Temple and Schur bounds for Cr₃Fe as an open chain of 4

Sites 1, 3, 4 are Cr³⁺ (s = 3/2); site 2 is Fe³⁺ (s = 5/2). H = Σ J Sᵢ·Sⱼ over 3 bonds (model values, cm⁻¹):
J = 20 on 1–2
J = 15 on 2–3
J = 5 on 3–4
Bound E(S), the lowest energy of total spin S, and find the ground state's spin.

Bounds are rounded outwards (lower ones down, upper ones up), and the squared elements w and the terms of Schur's sum are rounded up. Errors and differences come from the printed numbers.

With S(…) summing spins, H is H₀ = 15 S(1,3)·S₂ plus V = 5 S₁·S₂ + 5 S₃·S₄. If S(1,3) and S(1,2,3) have spins a and b, H₀ has Kambe's levels ε = −7.5 a(a+1) + 7.5 b(b+1) − 65.625. Piece by piece,
  5 S₁·S₂ ≥ −5×(3/2)×(5/2 + 1) = −26.25
  5 S₃·S₄ ≥ −5×(3/2)×(3/2 + 1) = −18.75
So V ≥ −26.25 − 18.75 = −45.

By Weyl, a sector's nth level is at least its nth ε − 45; ρ is this bound for n = 2. Its first Kambe state has ⟨H⟩ = η ≥ E, where each bond of V adds J × projection factors × the dot product of the groups it joins. V's squared elements w to other states follow from 6j symbols, and only nonzero ones are listed. Temple gives E ≥ η − Σw/(ρ − η) if η < ρ. The Schur complement gives E ≥ L if L < ρ and Σ w/(ε − 45 − L) ≤ η − L.

S = 1, 9 multiplets: (a, b) = (3, 1/2) at ε = −150, (3, 3/2) at −127.5, (2, 1/2) at −105, (3, 5/2) at −90, …
  η = −150 + 5×(1/2)×(−10) + 5×(4/3)×(−5/4) = −550/3, between −183.334 and −183.333, and ρ = −172.5.
  To (3, 3/2) at −127.5: w = 5²×25/18 < 34.73
  To (2, 1/2) at −105: w = (3×5 + 5×5)²×7/144 < 77.78
  To (2, 3/2) at −82.5: w = 5²×5/36 < 3.473
  Temple: E ≥ −183.334 − 115.983/10.833 ≥ −194.05.
  Schur: L = −187.74 works, as 34.73/15.24 + 77.78/37.74 + 3.473/60.24 ≤ 2.279 + 2.061 + 0.058 = 4.398 ≤ 4.406.

S = 2, 12 multiplets: (a, b) = (3, 1/2) at ε = −150, (3, 3/2) at −127.5, (2, 1/2) at −105, (3, 5/2) at −90, …
  η = −150 + 5×(1/2)×(−10) + 5×(4/3)×(3/4) = −170, and ρ = −172.5.
  To (3, 3/2) at −127.5: w = 5²×5/2 = 62.5
  To (2, 3/2) at −82.5: w = 5²×1/4 = 6.25
  Temple fails, as η ≥ ρ.
  Schur: L = −179.31 works, as 62.5/6.81 + 6.25/51.81 ≤ 9.178 + 0.121 = 9.299 ≤ 9.31.

S = 0, 3 multiplets: (a, b) = (3, 3/2) at ε = −127.5, (2, 3/2) at −82.5, (1, 3/2) at −52.5.
  η = −127.5 + 5×(1/2)×(−17/2) + 5×(7/15)×(−15/4) = −157.5, and ρ = −127.5.
  To (2, 3/2) at −82.5: w = (5 + 5)²×8/5 = 160
  Temple: E ≥ −157.5 − 160/30 ≥ −162.84.
  Schur: L = −162.13 works, as 160/34.63 ≤ 4.621 ≤ 4.63.

S = 3, 12 multiplets: (a, b) = (3, 3/2) at ε = −127.5, (3, 5/2) at −90, (2, 3/2) at −82.5, (1, 3/2) at −52.5, …
  η = −127.5 + 5×(1/2)×(−17/2) + 5×(7/15)×(9/4) = −143.5, and ρ = −135.
  To (3, 5/2) at −90: w = 5²×54/25 = 54
  To (2, 3/2) at −82.5: w = (5×5 − 3×5)²×8/125 = 6.4
  To (2, 5/2) at −45: w = 5²×18/125 = 3.6
  Temple: E ≥ −143.5 − 64/8.5 ≥ −151.03.
  Schur: L = −148.03 works, as 54/13.03 + 6.4/20.53 + 3.6/58.03 ≤ 4.145 + 0.312 + 0.063 = 4.52 ≤ 4.53.

Diagonalization certifies −185.73695 ≤ E(1) ≤ −185.73694. Errors from that upper end, relative to η − E ≈ −183.333 + 185.73694 = 2.40394, with Schur and Ritz keeping the lowest Kambe states exactly:
  Weyl: ≥ −195 (385%)
  Temple: ≥ −194.05 (346%)
  1 state: ≥ −187.74 (83%), ≤ −183.333 (100%)
  2 states: ≥ −186.57 (35%), ≤ −184.51 (51%)
  3 states: ≥ −185.86 (5.1%), ≤ −185.48 (11%)
  5 states: ≥ −185.7452 (0.34%), ≤ −185.718 (0.79%)
  8 states: ≥ −185.73697 (<0.01%), ≤ −185.73690 (<0.01%)
Second-order perturbation theory, −183.333 − 34.73/22.5 − 77.78/45 − 3.473/67.5 ≈ −186.66, is too low by 38% of η − E.

For other spins Weyl gives E(4) ≥ −135 from (3, 5/2), E(5) ≥ −82.5 from (3, 7/2), E(6) ≥ −15 from (3, 9/2), and no less for the rest. So S = 1 is lowest, by between −179.31 + 185.73694 = 6.42694 and −170 + 185.73695 = 15.73695 cm⁻¹.